A Delsarte–Yudin test of an eigenspace embedding of the affine polar graph VO⁺(4, 2) as a ground state of exp(−2r²) on S⁵

N = 16 classical particles lie on the unit sphere in ℝ⁶, and r is the chord between two. The energy E sums exp(−2r²) over all 120 pairs, and E₀ is its minimum. The candidate is the vertices of the affine polar graph VO⁺(4, 2), which is distance-regular with intersection array {9, 4; 1, 6}, projected on the eigenspace −3 of its adjacency matrix and normalized.

Bounds are rounded outwards (lower ones down, upper ones up). Unlike other decimals, differences from a bound (also as percentages) use its printed value.

A vertex has 9, 6 others at graph distances 1, 2. The eigenvalue equation for the inner products t_i at distance i reads 9t₁ = −3, 1 + 4t₁ + 4t₂ = −3t₁, so they are −1/3, 1/3. Their squares sum to 8/3 over all vertices, which confirms the dimension 16/(8/3) = 6.

With t = x·y = 1 − r²/2, a pair has f(t) = exp(4t − 4). The zonal polynomials of S⁵ are P₁ = t, P₂ = (6t² − 1)/5, P₃ = (8t³ − 3t)/5, P₄ = (80t⁴ − 48t² + 3)/35, … Decimals are calculated from unrounded values, and then rounded.
t | partners n | f | P₂ | P₃ | P₄
−1/3 | 9 | 0.0048279 | −1/15 | 19/135 | −109/2835
1/3 | 6 | 0.069483 | −1/15 | −19/135 | −109/2835
So E/N = ½ Σ n f = 0.2302. The candidate's structure factors S_k = 1 + Σ n P_k are S₁ = 0, S₂ = 0, S₃ = 64/45, S₄ = 80/189, so it's a 2-design. Any configuration's S_k are sums of squares, and for h = Σ c_k P_k,
2E/N = 16c₀ − h(1) + Σ n (f − h) + Σ_(k≥1) c_k S_k.
A bound needs h ≤ f and c₁, c₂, … ≥ 0.

Interpolating f at its own −1/3, −1/3, 1/3, 1/3 gives Newton coefficients 0.0048279, 0.019312, 0.11651, 0.23238, and h = 0.047932 + 0.15831 P₁ + 0.16164 P₂ + 0.14524 P₃. It proves E₀/N ≥ 0.1268, and misses the candidate by (c₃S₃)/2 ≈ 0.103.

In an ideal 3-design, the 15 partners would have Σt = −1, Σt² = 5/3, Σt³ = −1. Gauss quadrature puts them at the roots of 27t² + 15t − 2, with weights 3.43, 11.57. The divided differences of f at −2/3, −2/3, 1/9, 1/9 are
order 0: 0.0012726, 0.0012726, 0.028566, 0.028566
order 1: 0.0050905, 0.035091, 0.11426
order 2: 0.038572, 0.10179
order 3: 0.081282
Newton's products expand as
t + 2/3 = 2/3 + P₁
(t + 2/3)² = 11/18 + (4/3) P₁ + (5/6) P₂
(t + 2/3)²(t − 1/9) = 25/162 + (145/216) P₁ + (55/54) P₂ + (5/8) P₃
So h = 0.040782 + 0.11108 P₁ + 0.11493 P₂ + 0.050802 P₃. The slack f − h = (t + 2/3)²(t − 1/9)² f⁽⁴⁾(ξ)/24 is nonnegative, like every derivative of f. Hence E₀/N ≥ (16c₀ − h(1))/2 ≈ (16 × 0.040782 − 0.3176)/2, and
0.1674 ≤ E₀/N ≤ 0.2302.

These bounds differ by 0.0628, which is 30% of the 0.211 saved over random positions. Of the slack, 11.4% comes from t = −1/3, 31.0% from t = 1/3 and 57.6% from S₃. The candidate is not a ground state: numerical descent reaches a verified E/N ≤ 0.1764, which is below the candidate's E/N by 0.0538, or 86% of the gap. So 0.1674 ≤ E₀/N ≤ 0.1764.

Lower degrees give 0.10 (degree 1, contacts at −0.067) and 0.148 (degree 2, contacts at −1, 0.048).